Bazley's bounds for two particles on a sphere, with dipolar repulsion

Two spin-½ fermions on the surface of a sphere in ℝ³ have H = −½(∇₁² + ∇₂²) + V, with V = 8/r³ along the chord r, for unit radius. E is the lowest level of symmetry ¹Fᵉ, whose states are functions of r times (ζ₁z₂ − ζ₂z₁)(ζ₁² − ζ₂²), with ζ = x + iy.

Bounds are rounded outwards (lower ones down, upper ones up). Gaps come from the printed numbers.

Write the state as f(r) times the free state with orbital momenta 1 and 3. On f, H = 7 + K + V, and means ⟨…⟩ have the weight r⁵(4 − r²)² on [0, 2]. Here Krᵏ = ¼k(k + 10) rᵏ − k(k + 4) rᵏ⁻², so Kr² = −12 + 6r² and Kr⁴ = −32r² + 14r⁴. ⟨Krᵏ⟩ = 0 and ⟨r⟩ = 320/231 give ⟨r⁻³⟩ = 4/7, ⟨r⁻¹⟩ = 16/21, ⟨r²⟩ = 2, ⟨r³⟩ = 1280/429, ⟨r⁴⟩ = 32/7, ⟨r⁵⟩ = 1024/143, ⟨r⁶⟩ = 80/7, ⟨r⁷⟩ = 4096/221, ⟨r⁸⟩ = 640/21, ⟨r⁹⟩ = 16384/323 and ⟨r¹¹⟩ = 327680/2261.

K has eigenfunctions f₀ = 1, f₁ = 1 − (1/2)r² and f₂ = 1 − (7/6)r² + (7/24)r⁴, at 0, 6 and 14, and ⟨f₁²⟩ = ⟨1 − r² + (1/4)r⁴⟩ = 1 − 2 + 8/7 = 1/7 and ⟨f₂²⟩ = ⟨1 − (7/3)r² + (35/18)r⁴ − (49/72)r⁶ + (49/576)r⁸⟩ = 1 − 14/3 + 80/9 − 70/9 + 70/27 = 1/27. If P projects on the first n, Schwarz's inequality gives Bazley's V ≥ P(PV⁻¹P)⁻¹P. K plus this smaller operator is an n × n matrix with all other levels untouched, so its levels are lower bounds. V⁻¹ = r³/8 needs
⟨f₀|r³|f₀⟩ = ⟨r³⟩ = 1280/429
⟨f₀|r³|f₁⟩ = ⟨r³ − (1/2)r⁵⟩ = 1280/429 − 512/143 = −256/429
⟨f₁|r³|f₁⟩ = ⟨r³ − r⁵ + (1/4)r⁷⟩ = 1280/429 − 1024/143 + 1024/221 = 256/561
⟨f₀|r³|f₂⟩ = ⟨r³ − (7/6)r⁵ + (7/24)r⁷⟩ = 1280/429 − 3584/429 + 3584/663 = 256/7293
⟨f₁|r³|f₂⟩ = ⟨r³ − (5/3)r⁵ + (7/8)r⁷ − (7/48)r⁹⟩ = 1280/429 − 5120/429 + 3584/221 − 7168/969 = −18176/138567
⟨f₂|r³|f₂⟩ = ⟨r³ − (7/3)r⁵ + (35/18)r⁷ − (49/72)r⁹ + (49/576)r¹¹⟩ = 1280/429 − 7168/429 + 71680/1989 − 100352/2907 + 35840/2907 = 50432/415701.
Normalized, V⁻¹ ≈ [[0.3730, −0.1974, 0.02280], [−0.1974, 0.3993, −0.2254], [0.02280, −0.2254, 0.4094]], which is inverted before rounding.
n = 1 gives the level 8/(1280/429) ≈ 2.681 < 6, so E − 7 ≥ 2.681.
For n = 2, inverting and adding K gives [[3.6309, 1.7946], [1.7946, 9.3915]], with lowest eigenvalue 6.5112 − √(2.8803² + 1.7946²) ≈ 3.118 < 14, so E − 7 ≥ 3.117.
For n = 3, inverting and adding K gives [[4.0389, 2.7123, 1.2683], [2.7123, 11.4552, 2.8522], [1.2683, 2.8522, 17.9419]], with lowest eigenvalue 3.145 < 24, so E − 7 ≥ 3.145.

From above, ⟨1/r³ − (1/2)/r⟩ = 4/7 − 8/21 = 4/21 and ⟨1/r³ − 1/r + (1/4)r⟩ = 4/7 − 16/21 + 80/231 = 12/77 give the Ritz matrix [[4.5714, 4.0316], [4.0316, 14.7273]], with lowest eigenvalue 9.64935 − √(5.07795² + 4.0316²) ≈ 3.166. Here are the bounds on E − 7, with gaps relative to V's shift of this level, about 3.15.
n | lower | upper | gap
1 | 2.681 | 4.572 | 60%
2 | 3.117 | 3.166 | 1.6%
4 | 3.14790 | 3.14823 | 0.010%
8 | 3.148121 | 3.148164 | 0.0014%
16 | 3.14814038 | 3.14814072 | 1.1×10⁻⁵%
32 | 3.14814062785 | 3.14814062807 | 7.0×10⁻⁹%
Altogether 10.14814062785 ≤ E ≤ 10.14814062807.